Ternary alloy on the diamond lattice: how to share the energy among clusters

The infinite diamond lattice has sites (0,0,0), (1,1,1), repeated with periods (2,2,0), (2,0,2) and (0,2,2), with metric R² = x² + y² + z². Each site holds an atom X, Y or Z. An X or Y has the energy −μ, and a pair of them has V, labelled by its symmetry class and species. Z has no energy.

class | R² | example | pairs per site
1 | 3 | (0,0,0) to (1,1,1) | 2

Bound the ground-state energy per site, E₀, for (V₁_XX, V₁_YY, V₁_XY, μ_X, μ_Y) = (3, −1, −1, 2, 1), (5, 5, 4, 3, 7) and (10, 2, 9, 19, 6).

With θ and P the fractions of sites and of ordered pairs that hold those species, the energy per site is E = 2V₁_XX P₁_XX + 2V₁_YY P₁_YY + 4V₁_XY P₁_XY − μ_X θ_X − μ_Y θ_Y. If a cluster's energy ε averages to E over its symmetry images, then E₀ ≥ min ε. Equal shares divide each coefficient by the number of such terms in the cluster. Optimized shares, from a linear program, move weight between terms that are congruent under the lattice's symmetries. Consistent marginals also allow differences of congruent products that are not in H, which average to zero too. Every bound is checked exactly on all states. The clusters need not be nested, and a site's letter also stands for its value.

sites | cluster | terms in θ_X, θ_Y, P₁_XX, P₁_YY, P₁_XY | states up to symmetry
5 | a (0,0,0), b (2,2,0), c (1,1,1), d (2,0,2), e (0,2,2) | 5, 5, 4, 4, 8 | 45
6 | a (1,−1,−1), b (2,−2,0), c (0,0,0), d (3,−1,1), e (1,1,1), f (2,0,2) | 6, 6, 6, 6, 12 | 92

For (3, −1, −1, 2, 1), take species Y where x ≡ 1 mod 2; otherwise species X (2-site cell). Its moments (θ_X, θ_Y, P₁_XX, P₁_YY, P₁_XY) are (1/2, 1/2, 0, 0, 1/2), so E₀ ≤ −7/2. The table gives a lowest state of each cluster under equal shares, and its lower bounds. Gaps, in brackets, are relative to the ordering energy (a uniformly random configuration’s energy minus this one’s), −1 + 7/2 = 5/2. Consistent marginals gain nothing over optimized shares on these clusters. An entry “same” repeats the bound to its left.

sites | lowest state | equal | optimized
5 | XXYXX | −19/5 (12%) | −7/2
6 | XYYXXY | −7/2 | same

So E₀ = −7/2. On 5 sites equal shares pick XXYXX, which, averaged over the cluster's symmetries, gives ⟨aˣcʸ⟩ = 1 but ⟨aʸcˣ⟩ = 0 (aˣ is 1 if a holds X, and otherwise 0), although these are congruent.

For (5, 5, 4, 3, 7), take species Y where x ≡ 1 mod 2; otherwise species Z (2-site cell). Its moments are (0, 1/2, 0, 0, 0), so E₀ ≤ −7/2. Gaps, in brackets, are relative to the ordering energy, 2/3 + 7/2 = 25/6. Consistent marginals gain nothing over optimized shares on these clusters.

sites | lowest state | equal | optimized
5 | YYZYY | −28/5 (50%) | −7/2
6 | ZYYZZY | −7/2 | same

So E₀ = −7/2. On 5 sites equal shares pick YYZYY, which gives ⟨cʸ⟩ = 0 but ⟨aʸ⟩ = 1.

For (10, 2, 9, 19, 6), take species X where x ≡ 1 mod 2; otherwise species Z (2-site cell). Its moments are (1/2, 0, 0, 0, 0), so E₀ ≤ −19/2. Gaps, in brackets, are relative to the ordering energy, −5/3 + 19/2 = 47/6. Consistent marginals gain nothing over optimized shares on these clusters.

sites | lowest state | equal | optimized
5 | XXZXX | −76/5 (73%) | −19/2
6 | ZXXZZX | −19/2 | same

So E₀ = −19/2. On 5 sites equal shares pick XXZXX, which gives ⟨cˣ⟩ = 0 but ⟨aˣ⟩ = 1.

The linear programs took 0.05 s on 5 sites and 0.04 s on 6 sites.